Three strictly correlated electrons in a dot of 14 squares

In the continuous plane, the density ρ is constant on unit squares, listed with their lowest corners: A (2,0) 0.1, B (3,0) 0.15, C (1,1) 0.2, D (2,1) 0.2, E (3,1) 0.7, F (0,2) 0.15, G (1,2) 0.65, H (2,2) 0.2, J (3,2) 0.2, K (0,3) 0.1, L (1,3) 0.15, M (2,3) 0.1, P (3,3) 0.05, Q (2,4) 0.05. Pairs at distance d repel with w = 1/d. V is the least mean repulsion of any plan, a joint distribution of the 3 positions with density ρ.

Bounds on V are rounded outwards (lower ones down, upper ones up). Gaps come from the printed numbers.

With ∫rρ = (7.1, 6.4) and ∫r²ρ = 36.30, the mean d² of a pair is at most (36.30 − 91.37/3) ≈ 5.84, which would need a fixed centre of mass. As w is falling and convex in d², V ≥ 1.241.

A plan on cell centres becomes a continuous one, with the same distances, when all particles slide together across their cells. This one gives V ≤ 1.547:
probability | cells | d² | repulsion, rounded
0.1 | AEG | 2, 5, 5 | 0.707 + 0.447 + 0.447 = 1.601
0.05 | BDG | 2, 8, 2 | 0.707 + 0.354 + 0.707 = 1.768
0.1 | BGJ | 8, 4, 4 | 0.354 + 0.500 + 0.500 = 1.354
0.05 | CEH | 4, 2, 2 | 0.500 + 0.707 + 0.707 = 1.914
0.15 | CEL | 4, 4, 8 | 0.500 + 0.500 + 0.354 = 1.354
0.1 | DGJ | 2, 2, 4 | 0.707 + 0.707 + 0.500 = 1.914
0.05 | DGP | 2, 5, 5 | 0.707 + 0.447 + 0.447 = 1.601
0.15 | EFH | 10, 2, 4 | 0.316 + 0.707 + 0.500 = 1.523
0.1 | EGK | 5, 13, 2 | 0.447 + 0.277 + 0.707 = 1.431
0.1 | EGM | 5, 5, 2 | 0.447 + 0.447 + 0.707 = 1.601
0.05 | EGQ | 5, 10, 5 | 0.447 + 0.316 + 0.447 = 1.210

For a lower bound, take any plan and round each coordinate up or down at random, independently and without bias, to a mesh of spacing h. That adds a variance of h²/6 on average, so if w″ ≤ κ the repulsion rises by at most κh²/6 for each pair and axis, or κh² in all. Lowering 1/d to (3c² − d²)/(2c³) for d < c makes κ = 2/c³. Whatever the plan, each cell's weight goes equally to its corners, giving node occupations m. So for any potential u on the nodes, the rounded plan costs at least the mesh bound, Σmu + min(repulsion − Σu), minimized over all their configurations. For h = 1 and c = 2.3, with an optimal u rounded:
y = 0, x = 2, 3, 4: m = 0.025, 0.0625, 0.0375; u = 0.161, 0.145, 0.037
y = 1, x = 1, 2, 3, 4: m = 0.05, 0.125, 0.2875, 0.2125; u = 0.237, 0.385, 0.393, 0.207
y = 2, x = 0, 1, 2, 3, 4: m = 0.0375, 0.25, 0.3125, 0.325, 0.225; u = 0.116, 0.377, 0.549, 0.51, 0.317
y = 3, x = 0, 1, 2, 3, 4: m = 0.0625, 0.2625, 0.275, 0.1375, 0.0625; u = 0.081, 0.325, 0.473, 0.428, 0.233
y = 4, x = 0, 1, 2, 3, 4: m = 0.025, 0.0625, 0.075, 0.05, 0.0125; u = 0, 0.156, 0.249, 0.18, 0.079
y = 5, x = 2, 3: m = 0.0125, 0.0125; u = 0.019, 0.004
Rounded down, Σmu is 1.0712 and the minimum is 0.1822, with particles at (2, 1), (4, 2) and (1, 4).

Finer meshes, with upper bounds from sliding plans across cells of side h (the best of which stands for V in gap/V), give
h | nodes | c | mesh bound | κh², rounded up | V ≥ | V ≤ | gap/V | time
1 | 24 | 2.3 | 1.253 | 0.165 | 1.088 | 1.547 | 33% | 0.03 s
1/2 | 75 | 2 | 1.335 | 0.063 | 1.272 | 1.422 | 11% | 0.1 s
1/3 | 154 | 1.9 | 1.357 | 0.033 | 1.324 | 1.404 | 5.7% | 0.5 s
1/4 | 261 | 1.9 | 1.360 | 0.019 | 1.341 | 1.398 | 4.1% | 2 s
1/6 | 559 | 1.8 | 1.3740 | 0.0096 | 1.3644 | 1.3934 | 2.1% | 19 s

Averages over the finest plan (uncertified):
one electron in | the others' centre | nearest neighbour
A, around (2.5, 0.5) | (2.5, 2.4) | 2.0
B, around (3.5, 0.5) | (2.1, 2.4) | 1.9
C, around (1.5, 1.5) | (2.7, 2.5) | 1.9
D, around (2.5, 1.5) | (2.5, 2.4) | 1.8
E, around (3.5, 1.5) | (1.7, 2.6) | 1.9
F, around (0.5, 2.5) | (3.0, 1.8) | 1.9
G, around (1.5, 2.5) | (2.9, 1.9) | 1.9
H, around (2.5, 2.5) | (2.2, 1.8) | 1.9
J, around (3.5, 2.5) | (2.1, 1.7) | 1.9
K, around (0.5, 3.5) | (2.8, 1.8) | 2.0
L, around (1.5, 3.5) | (2.7, 1.7) | 2.0
M, around (2.5, 3.5) | (2.3, 1.7) | 2.0
P, around (3.5, 3.5) | (2.2, 1.8) | 2.2
Q, around (2.5, 4.5) | (2.4, 1.9) | 2.5